Ising model on the pyrochlore lattice, with J₁, J₂, J₄ and h

The infinite pyrochlore lattice has sites (0,0,0), (1,1,0), (1,0,1), (0,1,1), repeated with periods (2,2,0), (2,0,2) and (0,2,2), with metric R² = x² + y² + z². Each site has a spin σ = ±1, and H = Σ J σᵢσⱼ − Σ h σᵢ, counting each pair once, with couplings labelled by symmetry class.

class | R² | example | pairs per site
1 | 2 | (0,0,0) to (1,1,0) | 3
2 | 6 | (0,0,0) to (2,−1,1) | 6
4 | 10 | (0,0,0) to (−3,1,0) | 6

Bound the ground-state energy per site, E₀, for (J₁, J₂, J₄, h) = (3, −1, 1, 18), (5, −1, 1, 1), (−5, 2, 1, 6), (6, 1, 2, 1), (3, 1, 1, 18), (8, 1, −2, 3), (3, 1, −1, 6), (−4, −2, 1, 1) and (6, −2, −1, 13).

With spatial averages M = ⟨σ⟩ and C = ⟨σᵢσⱼ⟩, the energy per site is E = 3J₁C₁ + 6J₂C₂ + 6J₄C₄ − hM. An inequality that holds in every state of a small cluster can be averaged over all the cluster's symmetry images. That makes it a linear constraint on these moments in any configuration, periodic or not. Below, a, b, c, … are the values on a cluster's sites, in order, and brackets give the classes of their pairs. Each step adds a constraint that the last optimum violates, and minimizes E again. The steps were picked from a wider search, with the final certificate known.

For (3, −1, 1, 18), E = −18M + 9C₁ − 6C₂ + 6C₄. Term by term, E ≥ −39 at the moments (M, C₁, C₂, C₄) = (1, −1, 1, −1).
On the pair a (0,0,0), b (1,1,0) [in class 1], L₁ = ⟨(1−a)(1−b)⟩ = 1 − 2M + C₁ ≥ 0. It was −2 at the last optimum; now linear programming gives E ≥ −21 at (1, 1, 1, −1).
On (0,0,0), (−3,1,0) [in class 4], L₂ = ⟨(1−a)(1−b)⟩ = 1 − 2M + C₄ ≥ 0. It was −2, but (0, −1, 1, −1) still reaches −21.
On the triangle a (0,0,0), b (1,1,0), c (2,−1,1) [ab in class 1; ac, bc in 2], ⟨(a+b−c)²⟩ = 3 + 2C₁ − 4C₂ ≥ 1, as the sum is odd, so L₃ = 1 + C₁ − 2C₂ ≥ 0. It was −2; now E ≥ −15 at (0, −1, 0, −1).
On (0,0,0), (−3,1,0), (0,1,1) [ac in 1; ab, bc in 4], (a+b+c)² ≥ 1 gives L₄ = 1 + C₁ + 2C₄ ≥ 0. It was −2; now E ≥ −13 at (1/3, −1/3, 1/3, −1/3).
On the tetrahedron a (0,0,0), b (−3,1,0), c (−3,0,1), d (0,1,1) [ad, bc in 1; ab, ac, bd, cd in 4], ⟨(a+b+c+d−1)²⟩ = 5 − 8M + 4C₁ + 8C₄ ≥ 1, so L₅ = 1 − 2M + C₁ + 2C₄ ≥ 0. It was −2/3; now E ≥ −12 at (1/2, 0, 1/2, 0).
The certificate is E + 12 = (9/2)L₁ + 3L₂ + 3L₃ + (3/2)L₅, in which no term is negative. From above, a search of periodic cells suggests σ = −1 only at (0,0,0), (3,2,1), (1,3,2), (2,1,3), with periods (4,0,0), (0,4,0), (0,0,4) (16-site cell). Per cell 24 of 48, 24 of 96 and 48 of 96 pairs are antiparallel, which matches the optimum, so E₀ = −12.
Relative to the ordering energy (a uniformly random configuration’s energy minus this one’s), 12, the gap went 225%, 75%, 75%, 25%, 8.3%, 0, and dropping one constraint reopens it to 75% (L₁), 25% (L₂), 25% (L₃) or 8.3% (L₅). For general couplings the multipliers are (6J₁ + 6J₂ − 12J₄ + h)/4 on L₁, (h − 6J₁ − 6J₂)/2 on L₂, −3J₂ on L₃ and (6J₁ + 6J₂ + 12J₄ − h)/4 on L₅. Varying h alone, the proof holds for 12 ≤ h ≤ 24. Above 24 the structure is beaten by σ = +1 everywhere, with moments (1, 1, 1, 1).

For (5, −1, 1, 1), E = −M + 15C₁ − 6C₂ + 6C₄. With L₁ to L₅, E ≥ −15 at (0, −1, 0, 0).
On (0,0,0), (1,1,0), (1,0,1) [all pairs in class 1], (a+b+c)² ≥ 1 gives L₆ = 1 + 3C₁ ≥ 0. It was −2; now E ≥ −9 at (0, −1/3, 1/3, −1/3).
The certificate is E + 9 = 3L₃ + (5/2)L₄ + (1/2)L₅ + 3L₆. Take σ = −1 only where 2x + y ≡ 0, 3 mod 4 (8-site cell). Per cell 16 of 24, 16 of 48 and 32 of 48 pairs are antiparallel, which matches the optimum, so E₀ = −9.
Relative to the ordering energy, 9, the gap went 67%, 0, and dropping one constraint reopens it to 44% (L₃), 37% (L₄), 3.7% (L₅) or 67% (L₆). The simpler choice of σ = −1 only where y ≡ 1 mod 2 (4-site cell) has moments (0, −1/3, −1/3, −1/3), so the certificate's nonzero term is L₃ = 4/3, and it lies 3·(4/3) = 4 above the lower bound.

For (−5, 2, 1, 6), E = −6M − 15C₁ + 12C₂ + 6C₄. With L₁ to L₆, E ≥ −33 at (0, 1, −1, −1).
On (−1,−1,0), (0,0,0), (1,0,1) [ab, bc in 1; ac in 2], (a−b+c)² ≥ 1 gives L₇ = 1 − 2C₁ + C₂ ≥ 0. It was −2; now E ≥ −15 at (1/2, 0, −1, 0).
On (2,1,−1), (3,−1,0), (0,0,0) [ab, ac in 2; bc in 4], (a+b+c)² ≥ 1 gives L₈ = 1 + 2C₂ + C₄ ≥ 0. It was −1; now E ≥ −13 at (1/3, 1/3, −1/3, −1/3).
On the tetrahedron a (3,−1,0), b (2,2,0), c (1,0,1), d (4,1,1) [ac, ad, bc, bd in 2; ab, cd in 4], ⟨(a+b+c+d−1)²⟩ = 5 − 8M + 8C₂ + 4C₄ ≥ 1, so L₉ = 1 − 2M + 2C₂ + C₄ ≥ 0. It was −2/3; now E ≥ −87/7 at (0, 3/7, −1/7, −5/7).
On the tetrahedron a (0,1,1), b (0,0,0), c (3,−1,0), d (3,2,1) [ab in 1; bc, cd, da in 4], one of a = b, b ≠ c, c ≠ d, d ≠ a must fail. Their failure rates obey (1 − C₁)/2 + 3(1 + C₄)/2 ≥ 1, or L₁₀ = 2 − C₁ + 3C₄ ≥ 0. It was −4/7; now E ≥ −12 at (1/4, 1/2, 0, −1/2).
The certificate is E + 12 = (1/2)L₂ + 7L₇ + (5/2)L₉ + L₁₀. Take σ = −1 only where x + y − z ≡ 0 mod 8 (8-site cell). Per cell 6 of 24, 24 of 48 and 36 of 48 pairs are antiparallel, which matches the optimum, so E₀ = −12.
Relative to the ordering energy, 12, the gap went 175%, 25%, 8.3%, 3.6%, 0, and dropping one constraint reopens it to 75% (L₇), 8.3% (L₉) or 3.6% (L₁₀). Dropping just L₂ costs nothing. As M = 1/4 − (13/24)L₂ − (1/12)L₇ + (1/24)L₉ + (1/6)L₁₀, any configuration within ε of E₀ has 1/4 − (13/12)ε ≤ M ≤ 1/4 + (1/6)ε.

For (6, 1, 2, 1), E = −M + 18C₁ + 6C₂ + 12C₄. With L₁ to L₁₀, E ≥ −12 at (0, −1/3, −1/3, −1/3).
The certificate is E + 12 = 4L₄ + (1/2)L₅ + (9/2)L₆ + 3L₈. Take σ = −1 only where y ≡ 1 mod 2 (4-site cell). Per cell 8 of 12, 16 of 24 and 16 of 24 pairs are antiparallel, which matches the optimum, so E₀ = −12.
Relative to the ordering energy, 12, dropping one constraint reopens the gap to 30% (L₄), 75% (L₆) or 28% (L₈). Dropping just L₅ costs nothing. For general couplings the multipliers are (6J₄ − 3J₂ − h)/2 on L₄, h/2 on L₅, (2J₁ + J₂ − 2J₄)/2 on L₆ and 3J₂ on L₈. Varying h alone, the proof holds for 0 ≤ h ≤ 9.

For (3, 1, 1, 18), E = −18M + 9C₁ + 6C₂ + 6C₄. With L₁ to L₁₀, E ≥ −10 at (1/3, −1/3, −1/6, 0).
On the tetrahedron a (−1,−1,0), b (0,0,0), c (1,0,1), d (0,1,1) [ab, bc, bd, cd in 1; ac, ad in 2], ⟨(a+b+c+d−1)²⟩ = 5 − 8M + 8C₁ + 4C₂ ≥ 1, so L₁₁ = 1 − 2M + 2C₁ + C₂ ≥ 0. It was −1/2; now E ≥ −9 at (1/2, 0, 0, 0).
The certificate is E + 9 = 3L₂ + L₅ + L₉ + 4L₁₁. Take σ = −1 only where x + y − z ≡ 2 mod 4 (4-site cell). Per cell 6 of 12, 12 of 24 and 12 of 24 pairs are antiparallel, which matches the optimum, so E₀ = −9.
Relative to the ordering energy, 9, the gap went 11%, 0, and dropping one constraint reopens it to 6.7% (L₅), 9.5% (L₉) or 11% (L₁₁). Dropping just L₂ costs nothing. As C₁ = −(1/2)L₂ + (1/3)L₅ − (1/6)L₉ + (1/3)L₁₁, any configuration within ε of E₀ has −(1/6)ε ≤ C₁ ≤ (1/3)ε.

For (8, 1, −2, 3), E = −3M + 24C₁ + 6C₂ − 12C₄. With L₁ to L₁₁, E ≥ −25 at (−1/3, −1/3, −1, 1).
On the sites of L₄, (a−b+c)² ≥ 1 gives L₁₂ = 1 + C₁ − 2C₄ ≥ 0. It was −4/3; now E ≥ −31/2 at (−1/6, −1/3, −2/3, 1/3).
On (2,2,0), (1,0,1), (3,1,2) [all pairs in class 2], (a+b+c)² ≥ 1 gives L₁₃ = 1 + 3C₂ ≥ 0. It was −1; now E ≥ −14 at (0, −1/3, −1/3, 1/3).
On a (1,1,0), b (2,2,0), c (1,0,1), d (0,1,1), e (3,1,2), f (0,2,2) [ab, ac, ad, cd, df in 1; af, bc, bd, be, ce, cf in 2; ae, bf in a further class 3, with R² = 8; de, ef in 4], ⟨(a+b+c+2d−e+f)²⟩ = 9 + 16C₁ + 6C₂ − 6C₄ ≥ 1, so L₁₄ = 4 + 8C₁ + 3C₂ − 3C₄ ≥ 0. It was −2/3; now E ≥ −13 at (1/9, −1/3, −1/9, 1/3).
On the regular tetrahedron a (0,0,0), b (1,1,0), c (1,0,1), d (0,1,1) [all pairs in class 1], ⟨(a+b+c+d−1)²⟩ = 5 − 8M + 12C₁ ≥ 1, so L₁₅ = 1 − 2M + 3C₁ ≥ 0. It was −2/9; now E ≥ −38/3 at (0, −1/3, −1/9, 1/3).
On a (1,1,0), b (2,2,0), c (1,0,1), d (0,1,1), e (3,2,1), f (3,1,2), g (0,2,2) [ab, ac, ad, be, cd, dg, ef in 1; ae, ag, bc, bd, bf, cf, cg in 2; af, bg, ce in 3; de, df, eg, fg in 4], ⟨(a+b+c+2d−e−f+2g)²⟩ = 13 + 20C₁ + 8C₂ − 16C₄ ≥ 1, so L₁₆ = 3 + 5C₁ + 2C₂ − 4C₄ ≥ 0. It was −2/9; now E ≥ −12 at (0, −1/3, −2/9, 2/9).
The certificate is E + 12 = (3/2)L₆ + (3/2)L₁₅ + 3L₁₆. Take σ = −1 only at (0,0,0), (1,5,0), (1,0,1), (3,2,1), (2,3,1), (0,5,1), (0,2,2), (1,3,2), with periods (2,0,2), (2,4,−2), (−2,4,2) (16-site cell). Per cell 32 of 48, 48 of 96 and 32 of 96 pairs are antiparallel, and the moments are (0, −1/3, 0, 1/3), so E₀ = −12.
Relative to the ordering energy, 12, the gap went 108%, 29%, 17%, 8.3%, 5.6%, 0, and dropping one constraint reopens it to 6.3% (L₆), 4.2% (L₁₅) or 5.6% (L₁₆). The simpler choice of σ = −1 only where z ≡ 0 mod 3 (12-site cell) has moments (1/3, 1/9, −1/3, 5/9), so the certificate's nonzero terms are L₆ = 4/3, L₁₅ = 2/3 and L₁₆ = 2/3, and it lies (3/2)·(4/3) + (3/2)·(2/3) + 3·(2/3) = 5 above the lower bound.

For (3, 1, −1, 6), E = −6M + 9C₁ + 6C₂ − 6C₄. With L₁ to L₁₆, E ≥ −7 at (4/9, 1/9, −1/3, 5/9).
On (0,0,0), (2,−1,1) [in class 2], L₁₇ = ⟨(1−a)(1−b)⟩ = 1 − 2M + C₂ ≥ 0. It was −2/9, but (1/3, 0, −1/3, 1/2) still reaches −7.
On the tetrahedron a (2,1,−1), b (3,−1,0), c (0,0,0), d (1,0,1) [cd in 1; ab, ac, ad, bd in 2; bc in 4], ⟨(a+b+c+d−1)²⟩ = 5 − 8M + 2C₁ + 8C₂ + 2C₄ ≥ 1, so L₁₈ = 2 − 4M + C₁ + 4C₂ + C₄ ≥ 0. It was −1/6, but (4/15, −1/15, −1/3, 7/15) still reaches −7.
On a (1,1,0), b (2,2,0), c (1,0,1), d (0,1,1), e (3,2,1), f (2,0,2), g (3,1,2), k (0,2,2), add these lines, whose means follow the arrows:
  −(a + b + c + d + f + k) → −6M
  4dk + 3eg + 2fg + ab + ac + ad + be + cd + cf → 15C₁
  2ef + af + ak + bc + bg + ck − df → 6C₂
  −3(de + dg + ek + gk) → −12C₄
  bf − fk → 0, in class 3
Over 2⁸ states the least sum is −9, so L₁₉ = 3 − 2M + 5C₁ + 2C₂ − 4C₄ ≥ 0. It was −2/5; now E ≥ −19/3 at (7/18, 0, −2/9, 4/9).
The certificate is E + 19/3 = (2/3)L₁₈ + (5/3)L₁₉. Take σ = −1 only where z ≡ 0 mod 3 (12-site cell). Per cell 16 of 36, 48 of 72 and 16 of 72 pairs are antiparallel, and the moments are (1/3, 1/9, −1/3, 5/9), so E₀ = −19/3.
Relative to the ordering energy, 19/3, the gap went 11%, 11%, 11%, 0, and dropping one constraint reopens it to 2.6% (L₁₈) or 11% (L₁₉). The simpler choice of σ = −1 only at (0,0,0), (0,5,1), with periods (2,0,2), (0,2,2), (2,2,−4) (8-site cell) has moments (1/2, 0, 1/6, 1/3), so the certificate's nonzero terms are L₁₈ = 1 and L₁₉ = 1, and it lies (2/3)·1 + (5/3)·1 = 7/3 above the lower bound.

For (−4, −2, 1, 1), E = −M − 12C₁ − 12C₂ + 6C₄. With L₁ to L₁₉, E ≥ −79/3 at (1/3, 1, 1, −1/3).
On (3,−1,0), (0,0,0), (1,0,1) [bc in 1; ac in 2; ab in 4], (a+b−c)² ≥ 1 gives L₂₀ = 1 − C₁ − C₂ + C₄ ≥ 0. It was −4/3; now E ≥ −19 at (1, 1, 1, 1).
The certificate is E + 19 = (1/2)L₂ + (11/2)L₂₀ + (13/2)(1 − C₁) + (13/2)(1 − C₂). Take σ = +1 everywhere. Per cell 0 of 12, 0 of 24 and 0 of 24 pairs are antiparallel, which matches the optimum, so E₀ = −19.
Relative to the ordering energy, 19, the gap went 39%, 0, and dropping one constraint reopens it to 39% (L₂₀). Dropping just L₂ costs nothing. For general couplings the multipliers are h/2 on L₂, (12J₄ − h)/2 on L₂₀, (h − 6J₁ − 12J₄)/2 on (1 − C₁) and (h − 12J₂ − 12J₄)/2 on (1 − C₂). Varying h alone, the proof holds for 0 ≤ h ≤ 12.

For (6, −2, −1, 13), E = −13M + 18C₁ − 12C₂ − 6C₄. With L₁ to L₂₀, E ≥ −31/2 at (1/2, 0, 1/2, 1/2).
On the tetrahedron a (0,0,0), b (2,2,0), c (1,0,1), d (0,1,1) [ac, ad, cd in 1; bc, bd in 2; ab in a further class 3′, with R² = 8], ⟨(a−b+c+d−1)²⟩ = 5 − 4M + 6C₁ − 4C₂ − 2C₃′ ≥ 1, so 2 − 2M + 3C₁ − 2C₂ − C₃′ ≥ 0. On a (3,0,−1), b (0,0,0), c (1,1,0), d (2,2,0) [bc, cd in 1; ac, ad in 2; bd in 3′; ab in 4], ⟨(b+c+d−a−1)²⟩ = 5 − 4M + 4C₁ − 4C₂ − 2C₄ + 2C₃′ ≥ 1, so 2 − 2M + 2C₁ − 2C₂ − C₄ + C₃′ ≥ 0. Adding these two cancels C₃′ and leaves L₂₁ = 4 − 4M + 5C₁ − 4C₂ − C₄ ≥ 0. It was −1/2; now E ≥ −14 at (1/2, 0, 3/8, 1/2).
On a cluster of 18 sites, optimized weights (not listed), checked on all 2¹⁸ states, give L₂₂ = 155 − 32M + 249C₁ − 210C₂ − 162C₄ ≥ 0. It was −83/4; now E ≥ −1961/146 at (1/2, 0, 185/438, 68/219).
The certificate is E + 1961/146 = (795/292)L₁ + (63/292)L₁₅ + (114/73)L₂₁ + (2/73)L₂₂. Take σ = −1 only at (0,0,0), (3,3,0), (4,1,1), (1,4,1), (3,0,3), (0,3,3), (1,1,4), with periods (4,−2,2), (2,4,−2), (−2,2,4) (28-site cell). Per cell 42 of 84, 48 of 168 and 60 of 168 pairs are antiparallel, and the moments are (1/2, 0, 3/7, 2/7), so −1961/146 ≤ E₀ ≤ −187/14. The gap, (2/73)·(19/7) = 38/511, comes from L₂₂ = 19/7. The search did not close it.
Relative to the ordering energy, 187/14, the gap went 16%, 4.8%, 0.56%, and dropping one constraint widens it to 4.8% (L₁), 1.4% (L₁₅), 3.0% (L₂₁) or 4.8% (L₂₂). The simpler choice of σ = −1 only where 5x + 3y + z ≡ 0 mod 12 (12-site cell) has moments (1/2, 0, 4/9, 2/9), so the certificate's nonzero term is L₂₂ = 29/3, and it lies (2/73)·(29/3) = 58/219 above the lower bound.

The searches whose results were kept took 3 s.